From DQG towards DQG+T1+T2, one inequality at a time: doublet NiN, (11e, 7o)

The bond length is set to 1.58 Å. H is the Coulomb Hamiltonian of 11 electrons in the 7 natural orbitals of a ²B₁ CASSCF/cc-pVDZ solution, with 12 inner orbitals (8 a₁, 2 b₁, 2 b₂) kept full. This finite model is defined by its integrals in double precision, and its lower bounds say nothing about the continuum.

Orbitals (C2v labels; main atomic weights):
1 (a₂): Ni 3dδ
2 (a₁): nonbonding; Ni 3d 73%, N 2p 14%
3 (a₁): N 2sσ
4 (b₁): Ni 3dπ
5 (b₂): π; Ni 3d 61%, N 2p 38%
6 (b₁): N 2pπ
7 (b₂): π*; N 2p 61%, Ni 3d 38%

The determinant Φ with occupations |2222210⟩ and unpaired spins up lies at −1561.0120 hartree. E is H's lowest doublet eigenvalue, in millihartree (mEh) from there, and −E will be called the correlation energy. Starting from the DQG lower bound, how much does each short violated inequality of type T1 or T2 buy?

Energy bounds are rounded outwards (lower ones down, upper ones up). The gaps and percentages that follow come from the printed numbers.

⟨H⟩ is linear in the one- and two-electron density matrices (the moments), so its minimum under conditions that every state obeys is a lower bound, here certified in interval arithmetic. The minimizing moments are called the optimum. With annihilators a, occupations n = a†a and their total N, ⟨B†B⟩ ≥ 0 for any linear combination B of monomials aa (D), a†a† (Q) or a†a (G). For aaa (T1) or a†aa (T2), the three-electron terms cancel in ⟨B†B + BB†⟩ ≥ 0. With S_z = S = 1/2, the sum rules are ⟨X(N↑ − 6)⟩ = ⟨X(N↓ − 5)⟩ = ⟨XS₊⟩ = 0 for X = 1 or a†a.

Full CI (28 ²B₁ functions) gives a state Ψ with the leading weights |2222210⟩ 0.784, |2222012⟩ 0.125, |2221121⟩ 0.043, |2222111⟩ 0.031, |2221022⟩ 0.0094, |2221220⟩ 0.0039 and occupations 1.999, 1.998, 1.997, 1.942, 1.658, 1.057, 0.350. Another doublet lies only about 16 mEh higher, so an optimum may resemble a mixture of states more than Ψ. Ψ proves E ≤ −156.390 and is numerically exact, so a lower bound's gap to that is its own slack. DQG gives E ≥ −164.41, a gap of 5.1% of the correlation energy, and DQG+T1+T2 gives E ≥ −156.698 (0.20%, in 2.3 s). Each step below finds a few monomials that expose a violation in the last optimum, imposes the condition on all their combinations (a small block of its matrix), and minimizes again. Progress is given as a share of the way from DQG to DQG+T1+T2. Moments are uncertified, and those of the DQG optimum include the occupations 1.997, 1.998, 1.996, 1.889, 1.664, 1.067, 0.389.

Step 1. The optimum violates T2 on orbitals 4 [Ni 3dπ], 5 [π], 6 [N 2pπ] and 7 [π*]. Take B₁ = a†₆↓a₅↓a₅↑, B₂ = a†₄↓a₇↓a₇↑ and B₃ = a†₄↓a₇↓a₅↑, with {B₁†, B₂} = 0 (braces are anticommutators).
rounded mean of | Ψ | DQG
{B₁†, B₁} = n₅↑n₅↓(1−n₆↓) + (1−n₅↑)(1−n₅↓)n₆↓ = n₆↓ + n₅↑n₅↓ − n₅↑n₆↓ − n₅↓n₆↓ | 0.796 | 0.777
{B₂†, B₂} = (1−n₄↓)n₇↑n₇↓ + n₄↓(1−n₇↑)(1−n₇↓) | 0.795 | 0.748
{B₃†, B₃} = (1−n₄↓)n₅↑n₇↓ + n₄↓(1−n₅↑)(1−n₇↓) | 0.027 | 0.032
{B₁†, B₃} = −[n₅↑ + (1−n₅↑)]a†₄↓a†₅↓a₇↓a₆↓ = −a†₄↓a†₅↓a₇↓a₆↓ | −0.094 | −0.159
{B₂†, B₃} = [(1−n₄↓)n₇↓ − n₄↓(1−n₇↓)]a†₇↑a₅↑ = −(n₄↓ − n₇↓)a†₇↑a₅↑ | −0.109 | −0.097
For B = B₁ + B₂ + 5B₃, the last column gives ⟨B†B + BB†⟩ = 0.777 + 0.748 + 25×0.032 − 10×0.159 − 10×0.097 = −0.235, against 0.236 in Ψ. Then E ≥ −164.00, up by 0.41, and 5.3% of the way.

Step 2. The optimum violates T2 on orbitals 4 [Ni 3dπ], 6 [N 2pπ] and 7 [π*]. For B = a†₇↑a₆↓a₄↓, {B†, B} = n₄↓n₆↓(1−n₇↑) + (1−n₄↓)(1−n₆↓)n₇↑ = n₇↑ + n₄↓n₆↓ − n₄↓n₇↑ − n₆↓n₇↑ has the mean 0.001 in Ψ, but −0.006 in that optimum. Then E ≥ −163.97, up by 0.03, and 5.7% of the way.

Step 3. The optimum violates T2 on orbitals 4 [Ni 3dπ], 5 [π] and 7 [π*]. Take B₁ = a†₇↑a₅↓a₄↓, B₂ = a†₅↑a₇↓a₄↓ and B₃ = a†₅↑a₅↓a₄↓.
rounded mean of | Ψ | after step 2
{B₁†, B₁} = n₄↓n₅↓(1−n₇↑) + (1−n₄↓)(1−n₅↓)n₇↑ = n₇↑ + n₄↓n₅↓ − n₄↓n₇↑ − n₅↓n₇↑ | 0.794 | 0.737
{B₂†, B₂} = n₄↓(1−n₅↑)n₇↓ + (1−n₄↓)n₅↑(1−n₇↓) | 0.129 | 0.130
{B₃†, B₃} = n₄↓(1−n₅↑)n₅↓ + (1−n₄↓)n₅↑(1−n₅↓) | 0.026 | 0.040
{B₁†, B₂} = −[n₄↓ + (1−n₄↓)]a†₅↑a†₅↓a₇↓a₇↑ = −a†₅↑a†₅↓a₇↓a₇↑ | 0.307 | 0.293
{B₁†, B₃} = −[n₄↓n₅↓ − (1−n₄↓)(1−n₅↓)]a†₅↑a₇↑ = (1 − n₄↓ − n₅↓)a†₅↑a₇↑ | −0.109 | −0.090
{B₂†, B₃} = [n₄↓(1−n₅↑) − (1−n₄↓)n₅↑]a†₇↓a₅↓ = (n₄↓ − n₅↑)a†₇↓a₅↓ | −0.032 | −0.006
For B = B₁ − 2B₂ + 2B₃, the last column gives ⟨B†B + BB†⟩ = 0.737 + 4×0.130 + 4×0.040 − 4×0.293 − 4×0.090 + 8×0.006 = −0.067, against 0.006 in Ψ. Then E ≥ −163.77, up by 0.20, and 8.3% of the way.

Step 4. The optimum violates T2 on orbitals 4 [Ni 3dπ], 5 [π], 6 [N 2pπ] and 7 [π*]. Take B₁ = a†₇↑a₆↓a₅↓, B₂ = a†₇↑a₇↓a₄↓ and B₃ = a†₆↑a₇↓a₅↓.
rounded mean of | Ψ | after step 3
{B₁†, B₁} = n₅↓n₆↓(1−n₇↑) + (1−n₅↓)(1−n₆↓)n₇↑ = n₇↑ + n₅↓n₆↓ − n₅↓n₇↑ − n₆↓n₇↑ | 0.129 | 0.131
{B₂†, B₂} = n₄↓(1−n₇↑)n₇↓ + (1−n₄↓)n₇↑(1−n₇↓) | 0.028 | 0.037
{B₃†, B₃} = n₅↓(1−n₆↑)n₇↓ + (1−n₅↓)n₆↑(1−n₇↓) | 0.002 | 0.002
{B₁†, B₂} = [(1−n₇↑) + n₇↑]a†₅↓a†₆↓a₇↓a₄↓ = a†₅↓a†₆↓a₇↓a₄↓ | 0.056 | 0.069
{B₁†, B₃} = −[n₅↓ + (1−n₅↓)]a†₆↑a†₆↓a₇↓a₇↑ = −a†₆↑a†₆↓a₇↓a₇↑ | 0.001 | 0.003
{B₂†, B₃} = −[n₇↓ + (1−n₇↓)]a†₄↓a†₆↑a₇↑a₅↓ = −a†₄↓a†₆↑a₇↑a₅↓ | 0.000 | −0.009
For B = B₁ − 2B₂ − 2B₃, the last column gives ⟨B†B + BB†⟩ = 0.131 + 4×0.037 + 4×0.002 − 4×0.069 − 4×0.003 − 8×0.009 = −0.073, against 0.021 in Ψ. Then E ≥ −163.59, up by 0.18, and 11% of the way.

Step 5. The optimum violates T2 on orbitals 4 [Ni 3dπ], 5 [π], 6 [N 2pπ] and 7 [π*]. Take B₁ = a†₅↑a₇↓a₄↓, B₂ = a†₅↑a₅↓a₄↓ and B₃ = a†₅↑a₆↓a₅↓.
rounded mean of | Ψ | after step 4
{B₁†, B₁} = n₄↓(1−n₅↑)n₇↓ + (1−n₄↓)n₅↑(1−n₇↓) = n₅↑ − n₄↓n₅↑ + n₄↓n₇↓ − n₅↑n₇↓ | 0.1288 | 0.1339
{B₂†, B₂} = n₄↓(1−n₅↑)n₅↓ + (1−n₄↓)n₅↑(1−n₅↓) | 0.0260 | 0.0406
{B₃†, B₃} = (1−n₅↑)n₅↓n₆↓ + n₅↑(1−n₅↓)(1−n₆↓) | 0.0275 | 0.0358
{B₁†, B₂} = [n₄↓(1−n₅↑) − (1−n₄↓)n₅↑]a†₇↓a₅↓ = (n₄↓ − n₅↑)a†₇↓a₅↓ | −0.0315 | −0.0069
{B₁†, B₃} = [(1−n₅↑) + n₅↑]a†₄↓a†₇↓a₆↓a₅↓ = a†₄↓a†₇↓a₆↓a₅↓ | 0.0563 | 0.0699
{B₂†, B₃} = −[(1−n₅↑)n₅↓ − n₅↑(1−n₅↓)]a†₄↓a₆↓ = (n₅↑ − n₅↓)a†₄↓a₆↓ | −0.0210 | −0.0196
For B = B₁ − B₂ − 2B₃, the last column gives ⟨B†B + BB†⟩ = 0.1339 + 0.0406 + 4×0.0358 + 2×0.0069 − 4×0.0699 − 4×0.0196 = −0.0265, against 0.0186 in Ψ. Then E ≥ −163.47, up by 0.12, and 12% of the way.

Step 6. The optimum violates T2 on orbitals 4 [Ni 3dπ], 5 [π], 6 [N 2pπ] and 7 [π*]. Take B₁ = a†₅↑a₇↓a₆↓, B₂ = a†₇↑a₅↓a₄↓, B₃ = a†₇↑a₇↓a₄↓ and B₄ = a†₅↑a₅↓a₄↓, with {B₁†, B₂} = 0.
rounded mean of | Ψ | after step 5
{B₁†, B₁} = (1−n₅↑)n₆↓n₇↓ + n₅↑(1−n₆↓)(1−n₇↓) = n₅↑ − n₅↑n₆↓ − n₅↑n₇↓ + n₆↓n₇↓ | 0.794 | 0.771
{B₂†, B₂} = n₄↓n₅↓(1−n₇↑) + (1−n₄↓)(1−n₅↓)n₇↑ | 0.794 | 0.713
{B₃†, B₃} = n₄↓(1−n₇↑)n₇↓ + (1−n₄↓)n₇↑(1−n₇↓) | 0.028 | 0.042
{B₄†, B₄} = n₄↓(1−n₅↑)n₅↓ + (1−n₄↓)n₅↑(1−n₅↓) | 0.026 | 0.041
{B₁†, B₃} = −[n₇↓ + (1−n₇↓)]a†₆↓a†₇↑a₅↑a₄↓ = −a†₆↓a†₇↑a₅↑a₄↓ | −0.147 | −0.160
{B₁†, B₄} = [(1−n₅↑) + n₅↑]a†₆↓a†₇↓a₅↓a₄↓ = a†₆↓a†₇↓a₅↓a₄↓ | 0.094 | 0.159
{B₂†, B₃} = [n₄↓(1−n₇↑) − (1−n₄↓)n₇↑]a†₅↓a₇↓ = (n₄↓ − n₇↑)a†₅↓a₇↓ | −0.007 | 0.009
{B₂†, B₄} = −[n₄↓n₅↓ − (1−n₄↓)(1−n₅↓)]a†₅↑a₇↑ = (1 − n₄↓ − n₅↓)a†₅↑a₇↑ | −0.109 | −0.085
{B₃†, B₄} = [n₄↓ + (1−n₄↓)]a†₅↑a†₇↓a₇↑a₅↓ = a†₅↑a†₇↓a₇↑a₅↓ | −0.016 | −0.022
For B = 2B₁ − B₂ + 4B₃ − 6B₄, the last column gives ⟨B†B + BB†⟩ = 4×0.771 + 0.713 + 16×0.042 + 36×0.041 − 16×0.160 − 24×0.159 − 8×0.009 − 12×0.085 + 48×0.022 = −0.467, against 0.262 in Ψ. Then E ≥ −163.07, up by 0.40, and 17% of the way.

Step 7. The optimum violates T2 on orbitals 4 [Ni 3dπ], 5 [π], 6 [N 2pπ] and 7 [π*]. Take B₁ = a†₇↑a₅↓a₄↓ and B₂ = a†₆↑a₆↓a₄↓.
rounded mean of | Ψ | after step 6
{B₁†, B₁} = n₄↓n₅↓(1−n₇↑) + (1−n₄↓)(1−n₅↓)n₇↑ = n₇↑ + n₄↓n₅↓ − n₄↓n₇↑ − n₅↓n₇↑ | 0.7938 | 0.6949
{B₂†, B₂} = n₄↓(1−n₆↑)n₆↓ + (1−n₄↓)n₆↑(1−n₆↓) | 0.0187 | 0.0088
{B₁†, B₂} = −[n₄↓ + (1−n₄↓)]a†₅↓a†₆↑a₇↑a₆↓ = −a†₅↓a†₆↑a₇↑a₆↓ | 0.1200 | 0.0909
In the last column the cross term's size exceeds the Cauchy–Schwarz limit √(0.6949×0.0088) = 0.0782. For B = B₁ − 6B₂, ⟨B†B + BB†⟩ = 0.6949 + 36×0.0088 − 12×0.0909 = −0.0791, against 0.0270 in Ψ. Then E ≥ −163.05, up by 0.02, and 18% of the way.

Step 8. The optimum violates T2 on orbitals 4 [Ni 3dπ], 5 [π], 6 [N 2pπ] and 7 [π*]. Take B₁ = a†₇↑a₅↓a₄↓, B₂ = a†₅↑a₇↓a₄↓, B₃ = a†₅↑a₅↓a₄↓ and B₄ = a†₆↑a₇↓a₅↓.
rounded mean of | Ψ | after step 7
{B₁†, B₁} = n₄↓n₅↓(1−n₇↑) + (1−n₄↓)(1−n₅↓)n₇↑ = n₇↑ + n₄↓n₅↓ − n₄↓n₇↑ − n₅↓n₇↑ | 0.794 | 0.690
{B₂†, B₂} = n₄↓(1−n₅↑)n₇↓ + (1−n₄↓)n₅↑(1−n₇↓) | 0.129 | 0.130
{B₃†, B₃} = n₄↓(1−n₅↑)n₅↓ + (1−n₄↓)n₅↑(1−n₅↓) | 0.026 | 0.046
{B₄†, B₄} = n₅↓(1−n₆↑)n₇↓ + (1−n₅↓)n₆↑(1−n₇↓) | 0.002 | 0.002
{B₁†, B₂} = −[n₄↓ + (1−n₄↓)]a†₅↑a†₅↓a₇↓a₇↑ = −a†₅↑a†₅↓a₇↓a₇↑ | 0.307 | 0.269
{B₁†, B₃} = −[n₄↓n₅↓ − (1−n₄↓)(1−n₅↓)]a†₅↑a₇↑ = (1 − n₄↓ − n₅↓)a†₅↑a₇↑ | −0.109 | −0.086
{B₁†, B₄} = −[n₅↓ + (1−n₅↓)]a†₄↓a†₆↑a₇↓a₇↑ = −a†₄↓a†₆↑a₇↓a₇↑ | 0.013 | 0.013
{B₂†, B₃} = [n₄↓(1−n₅↑) − (1−n₄↓)n₅↑]a†₇↓a₅↓ = (n₄↓ − n₅↑)a†₇↓a₅↓ | −0.032 | −0.004
{B₂†, B₄} = [n₇↓ + (1−n₇↓)]a†₄↓a†₆↑a₅↓a₅↑ = a†₄↓a†₆↑a₅↓a₅↑ | 0.005 | 0.003
{B₃†, B₄} = −[n₅↓ + (1−n₅↓)]a†₄↓a†₆↑a₇↓a₅↑ = −a†₄↓a†₆↑a₇↓a₅↑ | −0.002 | 0.010
For B = B₁ − 2B₂ + 2B₃ − 3B₄, the last column gives ⟨B†B + BB†⟩ = 0.690 + 4×0.130 + 4×0.046 + 9×0.002 − 4×0.269 − 4×0.086 − 6×0.013 + 8×0.004 + 12×0.003 − 12×0.010 = −0.138, against 0.030 in Ψ. Then E ≥ −162.94, up by 0.11, and 19% of the way.

Some later steps, taken in the same way:
step | type | the block's lowest eigenvalue | E ≥ | of the way | gap over −E
10 | T2 | −0.0033 | −162.83 | 20% | 4.1%
15 | T2 | −0.0020 | −162.65 | 23% | 4.0%
20 | T2 | −0.0021 | −162.50 | 25% | 3.9%
30 | T2 | −0.00039 | −162.36 | 27% | 3.8%
40 | T2 | −0.00055 | −162.26 | 28% | 3.8%

At step 10, withdrawing the block of step 1, 2, 3, 4, 5, 6, 7 or 8 would cost under 0.01, under 0.01, under 0.01, 0.05, 0.06, 0.54, 0.01 or 0.16 mEh. After step 40, the whole matrices still have an eigenvalue of −0.0078 in T1 and −0.013 in T2.